Lowest level of a quantum-well structure with 250 meV barriers

In this cross-section the outer rectangles reach to infinity. The inner columns are 3, 6 and 3 nm wide, and the inner rows, from the top, 6 and 8 nm high.

  1   [2]   3    4    5
 [6]  [7]  [8]  [9]  10
 11  [12] [13] [14] [15]
 16   17  [18]  19   20

Brackets mark the well material, with V = 0 and effective mass m = 0.045. Elsewhere V = 250 meV and m = 0.08. Bound the lowest level E of −∇·c∇ + V in the plane, where c = (38.1/m) meV·nm², and its binding energy below the continuum of the quantum wells. Where is the coarse lower bound's slack?

Bounds, including those on the binding energy, are rounded outwards (lower ones down, upper ones up). Gaps and binding energies come from the printed bounds.

In meV and nm, c = 846.7 in the well and 476.3 outside. Motion along any one column or row costs at least that line's one-dimensional lowest level ε.

line | well widths | ε ≥
column 1, 6, 11, 16 | 6 nm | 71.3
column 2, 7, 12, 17 | unbounded | 0
column 3, 8, 13, 18 | unbounded | 0
column 4, 9, 14, 19 | 14 nm | 23.4
column 5, 10, 15, 20 | 8 nm | 50.6
row 1, 2, 3, 4, 5 | 3 nm | 136
row 6, 7, 8, 9, 10 | unbounded | 0
row 11, 12, 13, 14, 15 | unbounded | 0
row 16, 17, 18, 19, 20 | 6 nm | 71.3

The outermost lines put the continuum's edge between 50.696 and 50.697. With ε as the potential along the other axis, and the smaller c throughout, the adiabatic bound is E ≥ 18.0 by columns and 13.6 by rows. Hard walls around a 12×14 nm rectangle give E ≤ 846.7×85π²/7056 ≤ 100.7, too high to show binding.

Hersch's method gives each shared border its own number p, and adds p∫ψ² over that border to the energy on one side and −p∫ψ² on the other, which changes nothing in total. Each rectangle then separates into intervals with these Robin coefficients at their ends (c∂ψ/∂n + pψ = 0), and E is at least the lowest rectangle's level. The table gives each interval's two coefficients and its ground state, with rounded constants and coordinates measured within the rectangle, and adds up the exact levels, each rounded down.

rectangle | x ends: ground state | y ends: ground state | level ≥
1 | (open, −166): exp(0.349x) | (−270, open): exp(−0.567y) | 250 − 57.9 − 153.1 = 39.0
2 | (166, 114): cos(0.318x − 0.55) | (−202, open): exp(−0.239y) | 85.5 − 48.2 = 37.3
3 | (−114, −8): cosh(0.264(6−x) − 0.064) | (−292, open): exp(−0.613y) | 250 − 33.1 − 179.1 = 37.8
4 | (8, 296): sin(0.363(3−x) + 0.53) | (−362, open): exp(−0.760y) | 250 + 62.7 − 275.2 = 37.5
5 | (−296, open): exp(−0.622x) | (−112, open): exp(−0.235y) | 250 − 184.0 − 26.4 = 39.6
6 | (open, −120): exp(0.142x) | (156, 270): cos(0.254y − 0.63) | −17.1 + 54.7 = 37.6
7 | (120, −52): cos(0.129x − 0.83) | (4, 202): cos(0.165y − 0.029) | 14.1 + 23.1 = 37.2
8 | (52, 62): cos(0.145x − 0.40) | (−32, 292): sin(0.152(6−y) + 0.42) | 17.7 + 19.5 = 37.2
9 | (−62, 208): cos(0.183x + 0.38) | (−74, 362): sin(0.107(6−y) + 0.24) | 28.4 + 9.6 = 38.0
10 | (−208, open): exp(−0.437x) | (−240, 112): cosh(0.505(6−y) + 0.50) | 250 − 90.9 − 121.4 = 37.7
11 | (open, −276): exp(0.580x) | (96, −156): cosh(0.328y + 0.72) | 250 − 160.0 − 51.4 = 38.6
12 | (276, −94): sin(0.171x + 0.48) | (180, −4): sin(0.125y + 0.53) | 24.6 + 13.2 = 37.8
13 | (94, 42): cos(0.155x − 0.62) | (142, 32): cos(0.141y − 0.87) | 20.3 + 16.9 = 37.2
14 | (−42, 90): cos(0.114x + 0.41) | (216, 74): cos(0.178y − 0.96) | 10.9 + 26.6 = 37.5
15 | (−90, open): exp(−0.106x) | (314, 240): sin(0.235y + 0.57) | −9.6 + 46.9 = 37.3
16 | (open, −302): exp(0.634x) | (open, −96): exp(0.202y) | 250 − 191.6 − 19.4 = 39.0
17 | (302, −262): sinh(0.547x + 1.3) | (open, −180): exp(0.378y) | 250 − 142.6 − 68.1 = 39.3
18 | (262, 216): cos(0.269x − 0.86) | (open, −142): exp(0.168y) | 61.2 − 23.9 = 37.3
19 | (−216, 38): cosh(0.490(3−x) + 0.16) | (open, −216): exp(0.454y) | 250 − 114.2 − 98.0 = 37.8
20 | (−38, open): exp(−0.0798x) | (open, −314): exp(0.659y) | 250 − 3.1 − 207.1 = 39.8

Hence E ≥ 37.2, set by rectangles 7, 8 and 13. Subdividing tightens this. Each row below uses the optimal p on its grid for the lower bound, and Rayleigh–Ritz with piecewise biquadratic functions for the upper one. Those end in exponential tails.

parts per inner side | per open side | numbers p | lower | upper | gap/binding | time
1 | 1 | 31 | 37.49 | 44.32 | 59% | 10 ms
2 | 2 | 142 | 38.76 | 39.59 | 7.2% | 30 ms
4 | 4 | 604 | 39.06 | 39.22 | 1.4% | 80 ms
8 | 8 | 2488 | 39.158 | 39.199 | 0.36% | 0.4 s
16 | 17 | 10676 | 39.186 | 39.197 | 0.096% | 2.4 s

It binds by 11.499 to 11.511 meV (the table divides by the first), where the adiabatic bound allows 32.7 and the certificate 13.5.

With undivided rectangles, the best p makes all 20 levels equal, and their Lagrange multipliers act as probabilities. On the best trial state the 20 inequalities have a total slack of 39.197 − 37.49 ≈ 1.7. The shares, uncertified, are:

rectangle | multiplier | trial probability | slack
13 | 28.4% | 30.1% | 2.9%
8 | 14.6% | 15.0% | 2.7%
15 | 14.2% | 13.5% | 5.9%
14 | 11.7% | 12.2% | 2.9%
12 | 6.6% | 6.7% | 4.0%
7 | 5.2% | 5.0% | 2.8%
18 | 5.3% | 5.0% | 4.2%
9 | 4.4% | 4.3% | 3.3%
6 | 4.3% | 3.0% | 6.4%
10 | 1.0% | 1.1% | 23.9%
11 | 0.9% | 1.0% | 16.4%
19 | 0.7% | 0.7% | 9.2%
3 | 0.6% | 0.6% | 3.8%
2 | 0.8% | 0.5% | 2.3%
20 | 0.5% | 0.5% | 0.6%
17 | 0.4% | 0.5% | 5.3%
1 | 0.3% | 0.2% | 2.1%
5 | <0.1% | <0.1% | 0.5%
the other two together | 0.1% | 0.1% | 0.8%